Weighted clusters for a Kitaev–Γ-type model on the hyperhoneycomb lattice, K = (−1, −1, −1), Γ = −0.3

Spins 1/2 with Pauli matrices σ = (X, Y, Z) sit on the infinite hyperhoneycomb lattice (the three-coordinated net (10,3)-b). Its 3D cell has eight sites (A1 to A4, B1 to B4), and A2(0,−1,0) is A2 shifted by (0,−1,0) cells. Each cell's twelve bonds form three symmetry classes:
class 1, K₁ = −1: x-bonds A1–B1, A2–B3, A3–B2, A4–B4 (making dimers)
class 2, K₂ = −1: y-bonds A1–A2(0,−1,0), A3–A4(0,−1,0); z-bonds A1–A2, A3–A4 (making chains)
class 3, K₃ = −1: y-bonds B1–B2, B3–B4(−1,0,−1); z-bonds B1–B2(−1,0,0), B3–B4(0,0,−1) (making chains)
H = Σ K σᵞᵢσᵞⱼ + Γ Σ (σᵅᵢσᵝⱼ + σᵝᵢσᵅⱼ) counts each bond once, with Γ = −0.3. Here γ is the bond's own axis, and α and β are the other two. Bound the ground-state energy per site, e.

Bounds are rounded outwards (lower ones down, upper ones up). Gaps and percentages come from the printed numbers.

Let k₁, k₂, k₃ be the means of ⟨σᵞσᵞ⟩ over each class and g₁, g₂, g₃ those of ⟨σᵅσᵝ + σᵝσᵅ⟩ over each class. Then e = −0.5 k₁ − 0.5 k₂ − 0.5 k₃ − 0.15 g₁ − 0.15 g₂ − 0.15 g₃. A symmetry that permutes the bonds' axes permutes X, Y and Z with them, by a rotation that includes time reversal if the permutation is odd. One bond is diagonal in Bell states, with levels 1, 1, −0.4, −1.6. Term by term, e ≥ −(3/2) × 1.6 = −2.4000.

Any state bounds e from above. These repeat a unit along the given cell vectors, perhaps with commuting or disjoint gates on top, so that interval arithmetic can evaluate them on the infinite lattice.
optimized unit | repeated by | e ≤
eight unentangled spins | (1,0,0) (0,1,0) (0,0,1) | −0.8 + 10⁻⁶
eight spins with 12 commuting gates exp(−iθSᶻSᶻ), one a bond, in local axes | (1,0,0) (0,1,0) (0,0,1) | −1.0676
one 16-site cluster | (1,0,0) (0,2,0) (0,1,−1) | −1.0532
one 16-site cluster joined by two 4-site, two 3-site and one 2-site gate | (1,0,0) (0,2,0) (0,0,1) | −1.1460

For Anderson's cluster bound, spread one cell's total couplings, −4 for k₁, −4 for k₂, −4 for k₃, −1.2 for g₁, −1.2 for g₂ and −1.2 for g₃, over the matching terms in a cluster, to make an operator W. Averaged over its symmetry copies, ⟨W⟩ = 8e in the ground state, so e ≥ λ/8 for its lowest eigenvalue λ. The weights can be tuned, and other terms added with weights that cancel over equivalent places, since neither changes that average. These are three of 16 clusters tried with tuned weights, each the best trade-off of bound and simplicity in its size range, except II, picked as a weaker contrast:
I, A1 with its three neighbours and four further sites: A1, B1, A2, A2(0,−1,0), B2, B2(−1,0,0), A1(0,1,0), A1(0,−1,0)
II, a class-3 bond with its four neighbours and two further sites: B1, B2, A1, A3, B1(1,0,0), B2(−1,0,0), A2(0,−1,0), A4(0,−1,0)
III, A1 with its three neighbours and six further sites: A1, B1, A2, A2(0,−1,0), B2, B2(−1,0,0), B3, B3(0,−1,0), A1(0,1,0), A1(0,−1,0)

The table has certified lower bounds on e, with the number of free weights in brackets. The gap is from a row's best bound to the best trial state's energy, relative to that energy's magnitude, 1.1460.
cluster | sites | bonds by class | equal weights | tuned weights | added pair terms | gap | seconds
I | 8 | 1+4+2 | −1.4115 | −1.3105 (2) | −1.2895 (28) | 13% | 0.5
II | 8 | 2+2+3 | −1.5357 | −1.4826 (2) | −1.4647 (29) | 28% | 0.4
III | 10 | 3+4+2 | −1.3437 | −1.2716 (4) | not run | 11% | 3
On III, tuned weights close 36% of the gap from −1.3437.

Number the sites of III from 1 to 10. Each row's terms share its weight evenly.
for | terms | equal weight | mean in a ground state of that W | tuned weight
k₁ | 1–2 | −4/3 | 0.417 | −3
k₁ | 3–7, 4–8 | −8/3 | 0.706 | −1
k₂ | 1–3, 1–4 | −2 | 0.366 | −2.9
k₂ | 3–9, 4–10 | −2 | 0.586 | −1.1
k₃ | 2–5, 2–6 | −4 | 0.631 | −4
g₁ | 1–2 | −0.4 | 0.431 | −0.9
g₁ | 3–7, 4–8 | −0.8 | 1.471 | −0.3
g₂ | 1–3, 1–4 | −0.6 | 0.836 | −0.9
g₂ | 3–9, 4–10 | −0.6 | 0.787 | −0.3
g₃ | 2–5, 2–6 | −1.2 | 1.298 | −1.2
Equal weights let g₁ be 0.431 on 1–2 but 1.471 on the equivalent 3–7. Tuning gives these two terms the weights −0.90 and −0.15, and both means become 0.980 in a mixture of the tuned W's lowest states. With these rounded weights, interval Cholesky factorization proves W ≥ −10.1772, so e ≥ −1.2722. The table's −1.2716 comes from a separate certificate, with the weights tuned to seven decimals.

The best lower bound is the table's entry for III with tuned weights, whose certificate isn't printed. So −1.2716 ≤ e ≤ −1.1460, which is 0.3460 to 0.4716 below the unentangled state's −0.8. Diagonalizing 16 sites with periods (1,1,0) (1,−1,0) (0,0,1) gives an uncertified −1.1655.
uncertified mean | optimum of cluster III | best trial state | difference × coefficient in e
k₁ | 0.5315 | 0.4879 | 0.0218
k₂ | 0.5219 | 0.4840 | 0.0190
k₃ | 0.5821 | 0.4779 | 0.0521
g₁ | 0.9803 | 0.9497 | 0.0046
g₂ | 0.9673 | 0.9334 | 0.0051
g₃ | 1.0775 | 0.9242 | 0.0230
The last column adds up to 0.1256, which is cluster III's gap.

Retuning cluster I, without added terms, at other values of Γ gives these bounds, beside some of its uncertified means:
Γ | e ≥ | g₁ | g₂ | g₃
−0.9 | −2.2706 | 1.19 | 1.01 | 1.04
−0.7 | −1.9478 | 1.19 | 1.00 | 1.03
−0.5 | −1.6272 | 1.17 | 0.99 | 1.03
−0.1 | −1.0030 | 1.03 | 0.94 | 1.00
0.1 | −1.0030 | −1.03 | −0.94 | −1.00
0.5 | −1.6272 | −1.17 | −0.99 | −1.03
Used as a trial state at another Γ, the original ground state has energy e + (0.5 g₁ + 0.5 g₂ + 0.5 g₃)(Γ + 0.3), which can't be below that row's bound. Since e ≤ −1.1460, Γ = −0.1 gives 0.5 g₁ + 0.5 g₂ + 0.5 g₃ ≥ (−1.0030 + 1.1460)/0.2 ≥ 0.715 and Γ = −0.9 gives 0.5 g₁ + 0.5 g₂ + 0.5 g₃ ≤ (−2.2706 + 1.1460)/(−0.6) ≤ 1.875.